Spectral gap of a quantum graph with seven vertices and twelve wires

The wires are AB, AD, AF, AG, BC, BE, BG, CD, CF, DE, DF, EG of length 1. The Hamiltonian is −d²/dx², with ψ continuous and outgoing slopes that add up to zero at each vertex, so λ₁ = 0. Bound the gap λ₂. Does an extra wire raise it or lower it?

Bounds are rounded outwards (lower ones down, upper ones up). Percentages and ratios come from the printed bounds.

No single cut disconnects the graph, so rearrangement compares it with a ring of the same length 12: λ₂ ≥ π²/36 ≥ 0.274.

From above, take ψ linear on each wire, with A = 0, B = −7, C = 9, D = 7, E = −9, F = 12, G = −12.

wire | ℓ | ∫ψ′² | ∫ψ | ∫ψ²
AB | 1 | 49 | −7/2 | 49/3
AD | 1 | 49 | 7/2 | 49/3
AF | 1 | 144 | 6 | 48
AG | 1 | 144 | −6 | 48
BC | 1 | 256 | 1 | 67/3
BE | 1 | 4 | −8 | 193/3
BG | 1 | 25 | −19/2 | 277/3
CD | 1 | 4 | 8 | 193/3
CF | 1 | 9 | 21/2 | 111
DE | 1 | 256 | −1 | 67/3
DF | 1 | 25 | 19/2 | 277/3
EG | 1 | 9 | −21/2 | 111
all | 12 | 974 | 0 | 2126/3

Its mean is zero, so λ₂ ≤ 974/(2126/3) = 1461/1063 ≤ 1.375.

On all such functions, ∫ψ′² − 1.35∫ψ² has the diagonal (2.2, 2.2, 1.65, 2.2, 1.65, 1.65, 1.65) and the off-diagonals −1.225 for ℓ = 1. Of its pivots 2.20, 1.52, 0.661, −3.55, 4.70, 3.18, 0.116, one is negative, so these functions' gap exceeds 1.35. The rest of a general ψ vanishes at the vertices, adds its energy without a cross term, and costs at least π². By Cauchy–Schwarz, 1/λ₂ ≤ 1/1.35 + 1/π², so λ₂ ≥ 1.187. Dividing the wires into equal elements, the same two arguments give:

length | nodes | lower | upper | width/upper | time
1 | 7 | 1.20 | 1.38 | 13% | 1 ms
1/2 | 19 | 1.233 | 1.274 | 3.2% | 1 ms
1/4 | 43 | 1.2395 | 1.2494 | 0.79% | 2 ms
1/8 | 91 | 1.2408 | 1.2433 | 0.20% | 5 ms

On a wire of length ℓ, a solution of energy k² is fixed by its end values, which allows an exact count. The number of levels below k² is Σ⌊kℓ/π⌋ plus the number of negative Gaussian pivots of the vertex matrix with diagonal Σ cot kℓ and off-diagonals −1/sin kℓ.

Here every kℓ is below π, so only the pivots count.

k | pivots, A to G | count
1.1141 | 1.97, 1.33, 0.543, −3.93, 4.00, 2.78, 0.00036 | 1
1.1142 | 1.96, 1.33, 0.543, −3.94, 4.00, 2.78, −0.00084 | 2

The count alone gives 1.24121 ≤ λ₂ ≤ 1.24145, and its lower bound is 4.5 times the first one.

An extra wire adds both a connection and some length. The same count is repeated for four of the 21 pairs of vertices, starting where the trial ψ differs most.

added | ℓ | trial ψ at its vertices | new λ₂ ≥ | new λ₂ ≤ | change of midpoint
FG | 1 | 12, −12 | 1.6649 | 1.6650 | +34%
FG | 3 | 12, −12 | 0.97025 | 0.97026 | −22%
FG | 8 | 12, −12 | 0.20940 | 0.20941 | −83%
BC | 1 | −7, 9 | 1.4247 | 1.4248 | +15%
BC | 3 | −7, 9 | 0.91000 | 0.91001 | −27%
BC | 8 | −7, 9 | 0.20741 | 0.20742 | −83%
AE | 1 | 0, −9 | 1.2519 | 1.2520 | +0.86%
AE | 3 | 0, −9 | 0.91588 | 0.91589 | −26%
AE | 8 | 0, −9 | 0.21067 | 0.21068 | −83%
EG | 1 | −9, −12 | 1.0875 | 1.0876 | −12%
EG | 3 | −9, −12 | 0.69690 | 0.69691 | −44%
EG | 8 | −9, −12 | 0.19621 | 0.19622 | −84%

Among these, the largest rise is 34%, for FG of length 1, and the largest fall is 84%, for EG of length 8.